Sum-rule bounds on the frontier π polarizability of the indole radical cation

The indole radical cation, C₈H₇N⁺, has the SMILES c1ccc2[nH]ccc2c1 when neutral, whose order numbers its heavy atoms. It is held planar, with these (y, z) in Å: C1 (−0.73, −2.10), C2 (0.67, −2.10), C3 (1.41, −0.88), C4 (0.69, 0.29), N5 (1.13, 1.63), C6 (0.07, 2.45), C7 (−1.12, 1.67), C8 (−0.73, 0.32), C9 (−1.45, −0.90). Hydrogens lie on the outer bisectors, with C–H = 1.09 Å and N–H = 1.01 Å. Ĥ is the Coulomb Hamiltonian of 7 of its 9 valence π electrons (54 electrons in all are frozen) in 8 orbitals: π₂² π₃² π₄² π₅¹ of Hartree–Fock (ROHF) in 6-31G, and the 4 virtual π combinations closest to the STO-3G space. Its rounded integrals define a finite-basis problem, not the continuum one. Energies are in Eh, with totals counted from E(ROHF) = −361.086 Eh. The spin-averaged Fock levels are π₂ −0.646 (19% on N5), π₃ −0.554, π₄ −0.499 (32% on C1), π₅ −0.354 (34% on C7), π₆ 0.010 (26% on C6), π₇ 0.078 (31% each on C1 and C4), π₈ 0.127 (28% on C7) and π₉ 0.286. Percentages are uncertified weights of orbitals on atoms and, below, of vectors in excitations i → a of the ROHF determinant (only the largest are listed).

ψ is the lowest of 2352 ²A″ states (in Cs). An excited state n, at ω above it, has strength s = |⟨n|Z|ψ⟩|², where Z sums the electrons' coordinates. Bound α_zz = 2Σs/ω, and likewise α_yy, in atomic units, from the sums m_k = Σsωᵏ, which are expectation values in ψ, and a sharp floor under ω. Bounds are rounded outwards. Widths are taken from the printed bounds; other table entries, intermediate steps and diagnostics use unrounded values.

Z takes ψ into 2351 excited ²A″ states, as 31% π₃ → π₅, 17% π₅ → π₆ and 14% π₄ → π₇. The lowest (79% π₄ → π₅) has ω ≥ Δ = 0.048. Both ψ and Δ come from an untimed diagonalization, and are then verified. The sums are m₀ = 9.96154, m₁ = 3.00801, m₂ = 1.11328 and m₃ = 0.491179. Putting every ω at Δ gives Unsöld's α_zz ≤ 2m₀/Δ = 19.923/0.048 ≈ 416. The mean is a₁ = m₁/m₀ = 0.30196, so by convexity α_zz ≥ 19.923/0.30196 ≈ 65.9. With the variance b₁² = m₂/m₀ − a₁² ≈ 0.020577, the worst case is a 2×2 matrix with elements a₁, b₁ and a* that has one level at Δ. That needs a* = 0.048 + 0.020577/(0.30196 − 0.048) ≈ 0.1290, so α_zz ≤ 19.923/(0.30196 − 0.020577/0.1290) ≈ 139.9. From m₃ the true element is a₂ ≈ 0.4543, and 19.923/(0.30196 − 0.020577/0.4543) ≈ 77.6 is a lower bound again. In general the sums through m_2k fix k Lanczos steps, and α_zz = 2m₀/(a₁ − b₁²/(a₂ − b₂²/…)). As the derivatives of 1/ω alternate in sign, this is too low when cut off after a_k (Gauss), and too high when closed by the a* that puts a pole at Δ (Radau):
k | a_k | b_k | a* | α_zz ≥ | ≤ | width/middle
1 | 0.3020 | 0.1434 | 0.1290 | 65.9 | 139.9 | 72%
2 | 0.4543 | 0.3258 | 0.3743 | 77.6 | 109.9 | 34%
3 | 0.8229 | 0.3894 | 0.3860 | 83.4 | 98.3 | 16%
4 | 1.096 | 0.5873 | 0.5336 | 85.4 | 92.8 | 8.3%
5 | 1.300 | 0.6799 | 0.6510 | 86.3 | 90.4 | 4.6%
6 | 1.573 | 0.7666 | 0.6854 | 86.8 | 89.0 | 2.5%
7 | 1.809 | 0.8360 | 0.6699 | 87.0 | 88.2 | 1.4%
8 | 1.837 | 0.8439 | 0.6579 | 87.15 | 87.68 | 0.61%
9 | 1.925 | 0.8793 | 0.6579 | 87.19 | 87.43 | 0.27%

The 9 steps take 47 ms. At k = 2, Gauss puts the rounded strengths 7.316 at 0.216 and 2.645 at 0.541, and Radau 1.372 at 0.048, 8.059 at 0.315 and 0.530 at 0.768. The uncertified spectrum's main lines are 1.69 at 0.101 (77% π₃ → π₅), 1.44 at 0.198 (52% π₅ → π₆) and 1.10 at 0.264 (20% π₄ → π₆). Radau's pole at Δ gives 52% of its bound, but the real level only 0.0026% of α_zz. The upper side has 70% of the unrounded slack. The oscillator strengths sum to 2m₁ = 6.02, against 7 active electrons.

Y takes ψ into 2351 excited ²A″ states, as 21% π₄ → π₆, 13% π₃ → π₇ and 12% π₃ → π₈. The lowest (79% π₄ → π₅) has ω ≥ Δ = 0.048. Here m₀ = 6.361, so α_yy ≤ 12.72/0.048 < 266, and then:
k | a_k | b_k | a* | α_yy ≥ | ≤ | width/middle
1 | 0.4048 | 0.1272 | 0.09334 | 31.4 | 55.0 | 55%
2 | 0.5323 | 0.3294 | 0.2952 | 33.9 | 41.5 | 20%
3 | 0.8130 | 0.3759 | 0.3209 | 34.9 | 37.7 | 7.7%
4 | 1.014 | 0.5565 | 0.4949 | 35.2 | 36.5 | 3.6%
5 | 1.204 | 0.6309 | 0.6092 | 35.36 | 36.00 | 1.8%
6 | 1.504 | 0.7661 | 0.7043 | 35.43 | 35.78 | 0.98%

By each table's last row, the difference α_zz − α_yy lies in [51.41, 52.00], and its sign is settled at k = 1. At a frequency ν < 0.048, 2/ω becomes 1/(ω − ν) + 1/(ω + ν). At k = 9, the ν² coefficient of α_zz lies in [4039, 4557], and α_zz(ν) in:
ν | k = 1 | k = 2 | k = 9
0.014 | [66.1, 149.3] | [77.9, 115.3] | [87.99, 88.35]
0.029 | [66.5, 197.8] | [78.8, 143.2] | [90.8, 92.0]
0.043 | [67.3, 548.4] | [80.4, 343.2] | [96.0, 104.6]